Weighted clusters for a compass–Γ-type model on the rhombohedral lattice, K = (1, 1), Γ = 1

Spins 1/2 with Pauli matrices σ = (X, Y, Z) sit on the infinite rhombohedral lattice (triangular layers in ABC stacking). Its 3D cell has two sites (A1, A2), and A1(1,0,0) is A1 shifted by (1,0,0) cells. Each cell's twelve bonds form two symmetry classes:
class 1, K₁ = 1: x-bonds A1–A1(1,0,0), A1–A1(0,1,0), A1–A1(1,−1,0), A2–A2(1,0,0), A2–A2(0,1,0), A2–A2(1,−1,0) (in a layer, making sheets)
class 2, K₂ = 1: y-bonds A1–A2(0,0,−1), A1–A2(−1,0,−1), A1–A2(−1,1,−1); z-bonds A1–A2, A1–A2(0,1,0), A1–A2(−1,1,0) (between layers, making a connected net)
H = Σ K σᵞᵢσᵞⱼ + Γ Σ (σᵅᵢσᵝⱼ + σᵝᵢσᵅⱼ) counts each bond once, with Γ = 1. Here γ is the bond's own axis, and α and β are the other two. Bound the ground-state energy per site, e.

Bounds are rounded outwards (lower ones down, upper ones up). Unless stated otherwise, gaps and percentages come from the printed numbers.

Let k₁, k₂ be the means of ⟨σᵞσᵞ⟩ over each class and g₁, g₂ those of ⟨σᵅσᵝ + σᵝσᵅ⟩ over each class. Then e = 3k₁ + 3k₂ + 3g₁ + 3g₂. A symmetry that permutes the bonds' axes permutes X, Y and Z with them, by a rotation that includes time reversal if the permutation is odd. One bond is diagonal in Bell states, with levels −1, −1, −1, 3. Term by term, e ≥ −6 × 1 = −6.0000.

Any state bounds e from above. These repeat a unit along the given cell vectors, perhaps with commuting or disjoint gates on top, so that interval arithmetic can evaluate them on the infinite lattice.
optimized unit | repeated by | e ≤
two unentangled spins | (1,0,0) (0,1,0) (0,0,1) | −4.5 + 10⁻⁶
two spins with 12 commuting gates exp(−iθSᶻSᶻ), one a bond, in local axes | (1,0,0) (0,1,0) (0,0,1) | −4.5182
one 16-site cluster | (2,−2,0) (1,2,1) (1,0,−1) | −4.5119
one 16-site cluster joined by four 4-site gates | (2,−2,0) (1,2,1) (1,0,−1) | −4.5151

For Anderson's cluster bound, spread one cell's total couplings, 6 for k₁, 6 for k₂, 6 for g₁ and 6 for g₂, over the matching terms in a cluster, to make an operator W. Averaged over its symmetry copies, ⟨W⟩ = 2e in the ground state, so e ≥ λ/2 for its lowest eigenvalue λ. The weights can be tuned, and other terms added with weights that cancel over equivalent places, since neither changes that average. These are five of 38 clusters tried with tuned weights, each the best trade-off of bound and simplicity in its size range, except IV, picked as a weaker contrast:
I, a triangle with two of its 22 neighbours: A1, A1(1,0,0), A2(0,0,−1), A2(1,0,−1), A2(−1,0,−1)
II, a tetrahedron with three of its 24 neighbours: A1, A1(1,0,0), A1(0,1,0), A2(0,1,0), A2(0,0,−1), A2(0,1,−1), A2(−1,1,−1)
III, a class-1 bond with six of its 18 neighbours: A1, A1(1,0,0), A2(0,1,0), A2(0,0,−1), A2, A2(1,0,0), A2(0,1,−1), A2(−1,1,−1)
IV, a tetrahedron with three of its 24 neighbours and one further site: A1, A1(1,0,0), A1(0,1,0), A2(0,1,0), A2(0,0,−1), A2(0,1,−1), A2(−1,1,−1), A1(0,0,−1)
V, a class-1 bond with eight of its 18 neighbours: A1, A1(1,0,0), A1(0,1,0), A1(1,−1,0), A2(0,1,0), A2(0,0,−1), A2, A2(1,0,0), A2(0,1,−1), A2(−1,1,−1)

The table has certified lower bounds on e, with the number of free weights in brackets. The gap is from a row's best bound to the best trial state's energy, relative to that energy's magnitude, 4.5182.
cluster | sites | bonds by class | equal weights | tuned weights | added pair terms | added four-site terms | gap | seconds
I | 5 | 3+4 | −5.2767 | −5.2179 (4) | −4.6363 (30) | −4.6357 (66) | 2.6% | 0.3
II | 7 | 6+9 | −5.3646 | −5.1902 (4) | −4.5482 (28) | not run | 0.66% | 0.6
III | 8 | 7+8 | −5.0113 | −4.8338 (6) | −4.6012 (42) | not run | 1.8% | 3
IV | 8 | 6+12 | −5.4729 | −5.1889 (2) | −4.5426 (15) | −4.5389 (39) | 0.46% | 2
V | 10 | 11+14 | −4.9936 | −4.8202 (12) | −4.5347 (84) | not run | 0.37% | 25
On V, tuned weights close 36% of the gap from −4.9936 and added pair terms 60%.

Number the sites of III from 1 to 8. Each row's terms share its weight evenly.
for | terms | equal weight | mean in a ground state of that W | tuned weight
k₁ | 1–2 | 6/7 | 0.519 | 1.2
k₁ | 3–5, 3–6, 4–7, 4–8 | 24/7 | 0.012 | 4.9
k₁ | 5–6, 7–8 | 12/7 | 0.012 | −0.1
k₂ | 1–3, 1–4, 2–3, 2–4 | 3 | −0.238 | 3.1
k₂ | 1–5, 1–8, 2–6, 2–7 | 3 | −0.269 | 2.9
g₁ | 1–2 | 6/7 | −0.287 | 1.2
g₁ | 3–5, 3–6, 4–7, 4–8 | 24/7 | −0.963 | 4.9
g₁ | 5–6, 7–8 | 12/7 | −1.007 | −0.1
g₂ | 1–3, 1–4, 2–3, 2–4 | 3 | −0.661 | 3.1
g₂ | 1–5, 1–8, 2–6, 2–7 | 3 | −0.584 | 2.9
Equal weights let g₁ be −1.007 on 5–6 but −0.287 on the equivalent 1–2. Tuning gives these two terms the weights −0.050 and 1.2, and both means become −0.950 in a mixture of the tuned W's lowest states. With these rounded weights, interval Cholesky factorization proves W ≥ −9.6687, so e ≥ −4.8344. The table's −4.8338 comes from a separate certificate, with the weights tuned to seven decimals.

That optimum still tells apart operators that the lattice makes equivalent. Added terms equalize the sets (a), (b) and (c) in turn, each the best of up to four tried, using 13 of the 36 further free weights.
set | added terms | mean just before its turn | weight
(a) | X₁Y₂, X₁Z₂, Y₁X₂, Z₁X₂ | −0.054 | −0.3
(a) | X₃Y₅, X₃Y₆, X₄Z₇, X₄Z₈ | 0.027 | 0.65
(a) | X₃Z₅, X₃Z₆, X₄Y₇, X₄Y₈ | −0.206 | −1.66
(a) | Y₃X₅, Y₃X₆, Z₄X₇, Z₄X₈ | −0.002 | 1.12
(a) | Z₃X₅, Z₃X₆, Y₄X₇, Y₄X₈ | −0.184 | −0.22
(a) | X₅Y₆, Y₅X₆, X₇Z₈, Z₇X₈ | 0.061 | 0.5
(a) | X₅Z₆, Z₅X₆, X₇Y₈, Y₇X₈ | −0.138 | −0.09
(b) | Y₁Y₂, Z₁Z₂ | 0.473 | −1.55
(b) | Y₃Y₆, Y₃Y₅, Z₄Z₇, Z₄Z₈ | 0.343 | −0.51
(b) | Y₄Y₇, Y₄Y₈, Z₃Z₆, Z₃Z₅ | 0.616 | 1.35
(b) | Y₅Y₆, Z₇Z₈ | 0.349 | 0.24
(b) | Y₇Y₈, Z₅Z₆ | 0.608 | 0.47
(c) | Y₁Z₃, Y₂Z₃, Z₁Y₄, Z₂Y₄ | 0.347 | 0.67
(c) | Y₁Z₄, Y₂Z₄, Z₁Y₃, Z₂Y₃ | 0.333 | 0.58
(c) | Y₁Z₅, Y₂Z₆, Z₂Y₇, Z₁Y₈ | 0.285 | −0.62
(c) | Y₁Z₈, Y₂Z₇, Z₁Y₅, Z₂Y₆ | 0.307 | −0.63
The ten earlier weights are now 2.21, 3.6, 0.19, 2.71, 3.29, 2.93, 3.12, −0.05, 3.23, 2.77. With this rounding, W ≥ −9.2149, so e ≥ −4.6075, a gain of 0.2269. With unrounded weights, the three steps bring 58%, 38% and 4% of the gain. The table's −4.6012 comes from a separate certificate, with all 42 free weights tuned to seven decimals.

The best lower bound is the table's entry for V with added pair terms, whose certificate isn't printed. So −4.5347 ≤ e ≤ −4.5182, which is 0.0182 to 0.0347 below the unentangled state's −4.5. Diagonalizing 14 sites with periods (2,0,1) (1,−2,−1) (0,1,−1) gives an uncertified −4.5158, which the upper bound rules out for the infinite lattice.
uncertified mean | optimum of cluster V | best trial state | difference × coefficient in e
k₁ | −0.0029 | −0.0006 | 0.0069
k₂ | −0.5192 | −0.5107 | 0.0255
g₁ | −0.9849 | −0.9946 | −0.0291
g₂ | −0.0045 | −0.0002 | 0.0129
The last column adds up to 0.0162, which differs from cluster V's gap of 0.0165 owing to rounding.

Retuning cluster III, without added terms, at other values of Γ gives these bounds, beside its uncertified means:
Γ | e ≥ | k₁ | k₂ | g₁ | g₂
0.25 | −2.9333 | −0.23 | −0.62 | −0.41 | −0.09
0.5 | −3.4208 | −0.15 | −0.60 | −0.67 | −0.11
0.75 | −4.0713 | −0.08 | −0.57 | −0.81 | −0.13
1.25 | −5.7931 | 0.24 | −0.41 | −1.06 | −0.35
1.5 | −6.9144 | 0.33 | −0.29 | −1.08 | −0.49
2 | −9.3767 | 0.41 | −0.14 | −1.08 | −0.62
Used as a trial state at another Γ, the original ground state has energy e + (3g₁ + 3g₂)(Γ − 1), which can't be below that row's bound. Since e ≤ −4.5182, Γ = 1.5 gives 3g₁ + 3g₂ ≥ (−6.9144 + 4.5182)/0.5 ≥ −4.793 and Γ = 0.5 gives 3g₁ + 3g₂ ≤ (−3.4208 + 4.5182)/(−0.5) ≤ −2.194.